Ten quantum particles joined as a tree with three leaves: bounds from springs

Ten distinguishable particles of mass 1 move in the three-dimensional continuum at zero total momentum. They are bonded along 1–2, 1–3, 1–6, 2–7, 3–4, 4–5, 7–8, 8–9, 9–10, and H = Σpᵢ²/2mᵢ + Σ_bonds v(r), with ħ = 1. Bound the ground-state energy E for v = −1/r and v = r.

Bounds are rounded outwards (lower ones down, upper ones up), and the constants in their formulas in the safe direction. Percentages come from the printed numbers.

If the kinetic energy is at least Σap², with each p conjugate to its bond, then E is at least the sum of the lowest levels e(a) of ap² + v. The naive split divides each particle's 1/2m equally among its bonds. Any springs kr²/2 on the bonds give a split that wastes nothing: if their ground state has ⟨r²⟩ = (3/2)D on a bond, then a = kD²/2 and p = Σₗ⟨rₗ·r⟩pₗ/⟨r²⟩ (optimized Hall–Post). In the tables D, a and e are rounded down in turn, and sums count each bond of a row. For k = 1 the normal modes' z = ω² solve (z² − 3z + 1)(z² − 5z + 5)(z⁵ − 10z⁴ + 34z³ − 46z² + 22z − 2) = 0, and are 0.117, 0.382, 0.759, 1.38, 1.67, 2.62, 3.08, 3.62, 4.37, so Σω = ΣD ≈ 11.67.
bonds | naive a | D | a
1–2 | 1/6 + 1/4 = 5/12 | 1.240620 | 0.769568
1–3 | 1/6 + 1/4 = 5/12 | 1.245120 | 0.775161
1–6 | 1/6 + 1/2 = 2/3 | 1.324865 | 0.877633
2–7 | 1/4 + 1/4 = 1/2 | 1.274766 | 0.812514
3–4 | 1/4 + 1/4 = 1/2 | 1.289646 | 0.831593
4–5 | 1/4 + 1/2 = 3/4 | 1.357605 | 0.921545
7–8 | 1/4 + 1/4 = 1/2 | 1.281577 | 0.821219
8–9 | 1/4 + 1/4 = 1/2 | 1.293364 | 0.836395
9–10 | 1/4 + 1/2 = 3/4 | 1.358115 | 0.922238

For v = −1/r, scaling gives e(a) = −0.25/a. The best springs obey k ∝ 1/D^(3/2), solved by iteration (0.1 s) and rounded.
bond | naive e | e at k = 1 | tuned k | D | a | e
1–2 | −0.6000 | −0.3249 | 1 | 1.2521 | 0.7838 | −0.3190
1–3 | −0.6000 | −0.3226 | 0.98 | 1.2702 | 0.7905 | −0.3163
1–6 | −0.3750 | −0.2849 | 0.75 | 1.5157 | 0.8615 | −0.2902
2–7 | −0.5000 | −0.3077 | 0.91 | 1.3349 | 0.8107 | −0.3084
3–4 | −0.5000 | −0.3007 | 0.83 | 1.4163 | 0.8324 | −0.3004
4–5 | −0.3334 | −0.2713 | 0.64 | 1.6849 | 0.9084 | −0.2753
7–8 | −0.5000 | −0.3045 | 0.87 | 1.3749 | 0.8223 | −0.3041
8–9 | −0.5000 | −0.2990 | 0.81 | 1.4409 | 0.8408 | −0.2974
9–10 | −0.3334 | −0.2711 | 0.64 | 1.6872 | 0.9109 | −0.2745
Summing over bonds gives E ≥ −4.2418 (naive), −2.6867 (k = 1) and −2.6856 (tuned k). Parabolas α + 0.0228 kr²/2 that touch v lie above it, so envelope theory gives Σα + (3/2)Σω ≤ −3.5818 + 15.8187 × √0.0228, and E ≤ −1.1932. A Gaussian with variances sD has ⟨H⟩ ≤ 3.9547/s − 6.0041/√s, so E ≤ −2.2788 at s = 1.74. Write it as exp(−ρ²/4s). Any function of this hyperradius ρ sees at most −0.58589∇² − 30.322/ρ in 27 dimensions, the operator that reproduces those terms, so E ≤ −2.3214. On a tree, a product of two-body ground states has no cross terms, so E ≤ 9 e(1) ≤ −2.2500.
Thus −2.6856 ≤ E ≤ −2.3214. Relative to the best upper bound, the three splits fall short by 83%, 16% and 16%, and the envelope misses by 49%. Tuning the springs closes under 1% of the gap left at k = 1.

For v = r, scaling gives e(a) ≥ 2.3381 a^(1/3). The best springs obey k ∝ 1/√D, solved by iteration (0.1 s) and rounded.
bond | naive e | e at k = 1 | tuned k | D | a | e
1–2 | 1.746 | 2.14262 | 1 | 1.242477 | 0.771874 | 2.14475
1–3 | 1.746 | 2.14779 | 1 | 1.246969 | 0.777465 | 2.14992
1–6 | 2.042 | 2.23855 | 0.96 | 1.350398 | 0.875315 | 2.23658
2–7 | 1.855 | 2.18175 | 0.98 | 1.286935 | 0.811538 | 2.18088
3–4 | 1.855 | 2.19870 | 0.98 | 1.303175 | 0.832149 | 2.19919
4–5 | 2.124 | 2.27528 | 0.94 | 1.398772 | 0.919584 | 2.27366
7–8 | 1.855 | 2.18952 | 0.98 | 1.294950 | 0.821678 | 2.18993
8–9 | 1.855 | 2.20292 | 0.97 | 1.313693 | 0.837007 | 2.20346
9–10 | 2.124 | 2.27585 | 0.94 | 1.399693 | 0.920796 | 2.27466
Summing over bonds gives E ≥ 17.202 (naive), 19.85298 (k = 1) and 19.85303 (tuned k). Parabolas α + 0.661 kr²/2 that touch v lie above it, so envelope theory gives Σα + (3/2)Σω ≤ 7.006 + 17.248 × √0.661, and E ≤ 21.029. A Gaussian with variances sD has ⟨H⟩ ≤ 4.3118/s + 16.468 √s, so E ≤ 19.911 at s = 0.65. Functions of its hyperradius see at most −0.63879∇² + 3.1988 ρ in 27 dimensions, so E ≤ 19.903. On a tree, a product of two-body ground states has no cross terms, so E ≤ 9 e(1) ≤ 21.043, as e(1) ≤ 2.33811.
Thus 19.85303 ≤ E ≤ 19.903. Relative to the best upper bound, the three splits fall short by 14%, 0.25% and 0.25%, and the envelope misses by 5.7%. Tuning the springs closes under 1% of the gap left at k = 1.